Temple and Lehmann bounds for the attractive Hellmann potential in the s wave

In the continuum in three dimensions, H = −½∇² + V(r) in atomic units, with V(r) = −(1 + 0.5e^(−2r))/r. Bound the lowest level E with ℓ = 0, using N-term polynomials in r times r e^(−1.25r) or in r² times r e^(−0.4r²) as reduced radial functions. Errors are relative to the binding energy.

Bounds are rounded outwards (lower ones down, upper ones up), and Temple's parameter ρ is rounded down. Errors and the gap come from the printed numbers.

Temple's bound, E ≥ ⟨H⟩ − σ²/(ρ − ⟨H⟩) with σ² = ⟨H²⟩ − ⟨H⟩², follows from (H − E)(H − ρ) ≥ 0. It needs a ρ above ⟨H⟩ and no higher than the rest of this sector's spectrum. Interval arithmetic shows V ≥ −1.5/r. That Coulomb potential, a constant plus ½[−b/r] with b = 3, adds ½[−b²/(2n + 2)²] to that constant for n nodes. It therefore has its second level at ½[−(3/4)²] ≈ −0.2813, so take ρ = −0.29. For reference, node counting gives −0.664386954 < E < −0.664386953. The tables give the N-term Ritz upper bound, that state's variance and Temple bound, and Lehmann's lower bound. Brackets give errors from the middle of the node count's interval.

For u = r e^(−1.25r), Hu/u = 0.25/r − 0.78125 − 0.5e^(−2r)/r. ⟨1/r⟩ = 5/4 = 1.25 and ⟨e^(−2r)/r⟩ = 125/324 ≈ 0.385802, so ⟨H⟩ ≈ −0.661651. The square is 0.0625/r² − 0.390625/r + 0.6103515625 − 0.25e^(−2r)/r² + 0.78125e^(−2r)/r + 0.25e^(−4r)/r², so ⟨H²⟩ ≈ 0.19531 − 0.48828 + 0.61035 − 0.43403 + 0.30141 + 0.30048 ≈ 0.48524 and σ² ≈ 0.04746. Temple subtracts 0.04746/0.3717 ≈ 0.1277.
With u normalized and ru added, the matrices of 1, H and H² are S ≈ [[1, 1.2], [1.2, 1.92]], H ≈ [[−0.661651, −0.773234], [−0.773234, −0.757156]] and G ≈ [[0.485244, 0.739962], [0.739962, 1.77901]]. From the unrounded entries, Ritz's equation is λ² + 0.357844λ − 0.201911 ≈ 0. Lehmann's bound, the best Temple bound in the span, is the root below ρ of det(G − ρH − λ(H − ρS)), here λ² − 1.87789λ − 1.80057 ≈ 0.
N | Ritz | its σ² | its Temple bound | Lehmann
1 | −0.6616 (0.42%) | 0.0475 | −0.790 (19%) | −0.790 (19%)
2 | −0.6625 (0.28%) | 0.0331 | −0.752 (13%) | −0.699 (5.2%)
3 | −0.66405 (0.051%) | 0.00964 | −0.690 (3.9%) | −0.6705 (0.92%)
4 | −0.664311 (0.011%) | 0.00290 | −0.6721 (1.2%) | −0.6660 (0.24%)
6 | −0.6643828 (0.00063%) | 0.000247 | −0.66505 (0.10%) | −0.66449 (0.016%)
8 | −0.66438668 (0.000041%) | 0.0000225 | −0.664447 (0.0090%) | −0.6643944 (0.0011%)
At N = 8 (50 ms), the Ritz state's innermost 1% of probability carries 89% of σ², and its outermost 1% carries 1%. The node count's ρ = −0.141 would take Lehmann's bound to −0.6643909 (0.00059%).

For u = r e^(−0.4r²), Hu/u = −1/r + 1.2 − 0.32r² − 0.5e^(−2r)/r. ⟨1/r⟩ = 0.8√5/√π ≈ 1.009253, ⟨r²⟩ = 15/8 = 1.875 and ⟨e^(−2r)/r⟩ ≈ 0.2145278, so ⟨H⟩ ≈ −0.516517. The square is 1/r² − 2.4/r + 1.44 + 0.64r − 0.768r² + 0.1024r⁴ + e^(−2r)/r² − 1.2e^(−2r)/r + 0.32r e^(−2r) + 0.25e^(−4r)/r², so ⟨H²⟩ ≈ 1.6000 − 2.4222 + 1.4400 + 0.8074 − 1.4400 + 0.6000 + 0.6358 − 0.2574 + 0.0341 + 0.0929 ≈ 1.0906 and σ² ≈ 0.8238. Temple subtracts 0.8238/0.2265 ≈ 3.637.
Adding r²u gives S ≈ [[1, 1.875], [1.875, 5.85938]], H ≈ [[−0.516517, −0.939894], [−0.939894, −0.641026]] and G ≈ [[1.0906, 0.912547], [0.912547, 3.02018]]. From the unrounded entries, Ritz's equation is λ² + 0.0609658λ − 0.235648 ≈ 0. Lehmann's is λ² + 2.16978λ − 5.69034 ≈ 0.
N | Ritz | its σ² | its Temple bound | Lehmann
1 | −0.5165 (22%) | 0.824 | −4.16 (526%) | −4.16 (526%)
2 | −0.5168 (22%) | 0.852 | −4.28 (544%) | −3.71 (458%)
3 | −0.5864 (12%) | 0.878 | −3.55 (434%) | −2.62 (294%)
4 | −0.5917 (11%) | 0.945 | −3.73 (461%) | −2.55 (284%)
6 | −0.616 (7.3%) | 1.003 | −3.70 (457%) | −2.26 (240%)
8 | −0.628 (5.5%) | 1.03 | −3.68 (454%) | −2.13 (221%)
At N = 8 (1.4 s), the Ritz state's innermost 1% of probability carries 82% of σ², and its outermost 1% carries 1%.

With ρ = −0.29, the tables give at best −0.6643944 ≤ E ≤ −0.66438668, a gap of 0.0012%.